Certified correlations of a spin-(½, 1) Heisenberg strip with two sites, one hexagon and two heptagons per cell

Each cell n ∈ ℤ has spins aₙ and bₙ of lengths ½ and 1 (ħ = 1), and

H = Σₙ [aₙ·bₙ₊₁ + bₙ·aₙ₊₂ + aₙ·aₙ₊₂].

Bound the mean of O = aₙ·bₙ, averaged over n, in every ground state, and then other correlations.

Bounds, including those on probabilities, are rounded outwards (lower ones down, upper ones up). Widths and probabilities come from the printed bounds.

The spectrum of O runs from −1 to 0.5. A matrix-product state of bond dimension χ = 48 has energy at most U = −1.5498 per cell. A ground state of H is a trial state for H + tΣₙO, so if that operator's energy is at least L(t), then t⟨O⟩ ≥ L(t) − U.

For t = 1, that operator is the sum of the translates of

K = a₁·b₂ + b₁·a₃ + a₁·a₃ + a₁·b₁.

The cluster also holds a₂, which this operator leaves free but the sectors count. The sectors of K begin at −2.25 for total spin ½, −2.25 for 3/2, −1.25 for 5/2 and 1.75 for 7/2. So ⟨O⟩ ≥ (−2.25 + 1.5498)/1 ≥ −0.701.

Averaged over translations, any state's density matrix on the consecutive sites a₁, b₁, a₂, b₂, a₃, b₃, a₄, b₄, a₅ (written a₁…a₅) has equal marginals on its first and last seven spins. Minimizing the energy over all such matrices, at round values of t picked with hindsight from the optimization below, gives:

t | L(t) | ⟨O⟩
−2 | −2.336 | ≤ 0.394
−1 | −1.935 | ≤ 0.386
−0.5 | −1.763 | ≤ 0.427
0.2 | −1.5721 | ≥ −0.112
0.5 | −1.571 | ≥ −0.043
1 | −1.778 | ≥ −0.229

With t optimized for each side, and shown rounded, the interval closes as follows. Each row rests on separate certificates, which are not printed. Widths are fractions of the operator's spectral range.

best cluster tried of each length, by L(0) | L(0) | best t (lower, upper) | ⟨O⟩ | width | time
a₁…a₃ | −2.094 | 1.22, −9.6 | −0.656 to 0.488 | 76% | 0.06 s
a₁…b₃ | −2.086 | 1.479, −7.7 | −0.572 to 0.479 | 70% | 0.08 s
b₁…b₄ | −1.821 | 0.712, −3.8 | −0.306 to 0.457 | 51% | 0.2 s
a₁…b₄ | −1.652 | 0.4084, −1.46 | −0.068 to 0.411 | 32% | 0.5 s
a₁…a₅ | −1.620 | 0.344, −1.2 | 0.018 to 0.384 | 24% | 3 s

Without any U, a₁…a₅ allows −1 to 0.5; with U = −1.12499 (χ = 1), −0.647 to 0.5; with U = −1.251 (χ = 2), −0.526 to 0.493; with U = −1.452 (χ = 4), −0.238 to 0.441; with U = −1.531 (χ = 8), −0.036 to 0.398.

The same method bounds other means. The last two columns, from the density matrix that gives L(0) and from the trial state, are uncertified.

operator | spectral range | proved on a₁…a₅ | width | at L(0) | trial state
aₙ·bₙ₊₁ | 1.5 | −0.891 to −0.487 | 27% | −0.721 | −0.704
aₙ·aₙ₊₂ | 1 | −0.303 to −0.049 | 25% | −0.177 | −0.142
aₙ·bₙ | 1.5 | 0.018 to 0.384 | 24% | 0.252 | 0.207
aₙ·aₙ₊₁ | 1 | −0.157 to 0.020 | 18% | −0.073 | −0.072
bₙ·bₙ₊₁ | 3 | −0.766 to 0.201 | 32% | −0.476 | −0.434
bₙ·bₙ₊₂ | 3 | −1.250 to 0.014 | 42% | −0.846 | −0.522
aₙ·bₙ₊₂ | 1.5 | −0.325 to 0.360 | 46% | 0.100 | 0.140
aₙ·aₙ₊₃ | 1 | −0.009 to 0.25 | 26% | 0.231 | 0.181
bₙ·bₙ₊₃ | 3 | 0.503 to 1 | 17% | 0.938 | 0.860

These averages over n have consequences. The spins aₙ and bₙ₊₁ add up to ½ with mean probability 65.8 to 92.8%. The signs of ⟨aₙ·aₙ₊₁⟩, ⟨bₙ·bₙ₊₁⟩, ⟨bₙ·bₙ₊₂⟩, ⟨aₙ·bₙ₊₂⟩ and ⟨aₙ·aₙ₊₃⟩ stay open.